An off-centre donor in a parabolic wire

The confinement has ω_x = 0.5 and ω_y = 0.5. In effective atomic units and without spin, H = ½p² + 0.125(x − 0.5)² + 0.125y² − 1/r. Enclose E, the lowest level with odd parity under y → −y and even parity under z → −z, in the 3D continuum.

Bounds, including intermediate ones, are rounded outwards (lower ones down, upper ones up). Gaps and percentages come from the printed numbers.

Expanded, H = H₀ − 1/r with H₀ = ½p² + 0.125ρ² − 0.125x + 0.03125, where ρ² = x² + y². Its normal modes have Ω = 0.5 along x; Ω = 0.5 along y, with one quantum of 0.5 for the odd parity, and motion along z is free. So its spectrum in the sector starts at E₀ = 1.

Dropping the harmonic terms leaves the Coulomb level n = 2, so E ≥ −1/8. Giving 0.215p² to the attraction puts its level n = 2 at −0.125/0.43. Then H₀ − 0.215p² starts at 1·√0.57 ≥ 0.7549. Together, E ≥ 0.4642. From above, the trial function r e^(−λr) with nℓ, abs(m) = 2p, 1 has ⟨H⟩ = 0.5λ² − 0.5λ + 0.03125 + 0.75/λ², and λ = 1.3 gives E ≤ 0.6701.

To prove E ≥ ε, show that H − ε has no negative eigenvalue. For a share t of the kinetic energy, write H − ε = [t(p² + λ²)/2 − 1/r] + W. The bracket is diagonal in the Sturmians, which are Coulomb functions with the common exponent λ and ⟨1/r⟩ = 1. Its entries are tλn − 1, with n = radial nodes + ℓ + 1, so only the first few are negative. If W ≥ 0, then W ≥ WP(PWP)⁻¹PW for any projector P (Aronszajn), and with P on a few Sturmians that leaves a finite matrix. For one function φ, with w = ⟨s, Wφ⟩ on each Sturmian s, the determinant changes sign, so that one negative eigenvalue is lifted, if ⟨φ, Wφ⟩ + Σw²/(tλn − 1) < 0. Sturmians left out of a table have w = 0.

Take t = 0.29, λ = 1.5 and ε = 0.516. Then H₀ − 0.145p² starts at 1·√0.71 ≥ 0.84261. That is at least ε + tλ²/2 = 0.84225, so W ≥ 0. For the single Sturmian φ with nℓ, abs(m) = 2p, 1,
  Wφ = [2.13/r − 1.60975 + 0.125ρ² − 0.125x]φ.
The table has each operator's element between s and φ at λ = 1. By scaling, w is their sum with the weights −1.60975/1.5 ≈ −1.07317, 0.125/1.5³ ≈ 0.0370370 and −0.125/1.5² ≈ −0.0555556, plus 2.13 for s = φ.
s (nℓ, abs(m)) | overlap | ρ² | x | w | tλn − 1 | w²/(tλn − 1)
2p, 1 | 2 | 12 | 0 | 0.4281 | −0.13 | −1.410
3p, 1 | −1 | −18 | 0 | 0.4065 | 0.305 | 0.5418
3d, 2 | 0 | 0 | −3 | 0.1667 | 0.305 | 0.09111
4p, 1 | 0 | 18√10/5 | 0 | 0.4216 | 0.74 | 0.2402
4d, 2 | 0 | 0 | √6/2 | −0.06804 | 0.74 | 0.006256
4f, 1 | 0 | −8√15/5 | 0 | −0.2295 | 0.74 | 0.07118
5p, 1 | 0 | −6√5/5 | 0 | −0.09938 | 1.175 | 0.008405
5f, 1 | 0 | 2√30/5 | 0 | 0.08114 | 1.175 | 0.005603
The last column and ⟨φ, Wφ⟩ = 0.4281 add up to −0.017 < 0. That lifts the bracket's only negative entry, so E ≥ 0.516.

Now P takes all Sturmians with n ≤ N. The upper bound is Rayleigh–Ritz's in the same shells, with its own λ, and both are checked in interval arithmetic.
N | functions | λ | t | lower | upper | gap/binding | seconds, given λ
2 | 1 | 1.4 | 0.314 | 0.518 | 0.68 | 0.36 | 0.03
3 | 3 | 1.9 | 0.201 | 0.527 | 0.604 | 0.17 | 0.04
4 | 7 | 1.5 | 0.275 | 0.541 | 0.571 | 0.067 | 0.04
6 | 22 | 1.5 | 0.27 | 0.5494 | 0.5555 | 0.014 | 0.04
8 | 50 | 2 | 0.177 | 0.55264 | 0.55372 | 0.0024 | 0.08
11 | 125 | 2 | 0.176 | 0.553277 | 0.553351 | 1.7e-4 | 0.2
15 | 308 | 2 | 0.176 | 0.5533217 | 0.5533249 | 7.2e-6 | 0.7
18 | 525 | 2.5 | 0.122 | 0.55332358 | 0.55332389 | 6.9e-7 | 2
The binding energy obeys 0.44667611 ≤ E₀ − E ≤ 0.44667642, and relative gaps use its lower end. The earlier lower bounds fall short of the best upper one by 152% (free atom), 20% (shared kinetic energy) and 8.4% (one-function projection). For a host like GaN (mass 0.22, permittivity 9.5) the energy unit is 66.3 meV, so this level lies about 29.6 meV below E₀.

Keeping only the lowest angular momenta, at N = 11 and the same λ, with t searched afresh:
max ℓ | its weight in ψ at N = 18 (uncertified) | lower | upper
1 | 0.9124 | 0.524 | 0.606
2 | 0.0316 | 0.538 | 0.585
3 | 0.0485 | 0.5495 | 0.5597
4 | 0.0024 | 0.5510 | 0.5576
5 | 0.0043 | 0.55264 | 0.5544

The best Ritz function's moments (uncertified), with the first trial's in brackets, are ⟨1/r⟩ ≈ 0.546 (0.650), ⟨x²⟩ ≈ 0.956 (0.888), ⟨y²⟩ ≈ 2.48 (2.66), ⟨z²⟩ ≈ 1.92 (0.888) and ⟨x⟩ ≈ 0.344 (0).

Varying a factor on the confining frequencies:
factor | E₀ | binding at least | at most
0.3 | 0.3 | 0.28748 | 0.28750
0.7 | 0.7 | 0.39163 | 0.39164
1 | 1 | 0.44667 | 0.44668
1.4 | 1.4 | 0.50490 | 0.50492

The sector's lowest level of H + gx is concave in g, and its slope is the mean ⟨x⟩. So the chords between lower bounds at ±g and E ≤ 0.55332389 enclose that mean.
g | lower at g | lower at −g | mean ≥ | ≤
0.04 | 0.56482694 | 0.53729762 | 0.28 | 0.41
0.004 | 0.55467553 | 0.55192640 | 0.337 | 0.350
0.0004 | 0.55346081 | 0.55318587 | 0.3423 | 0.3451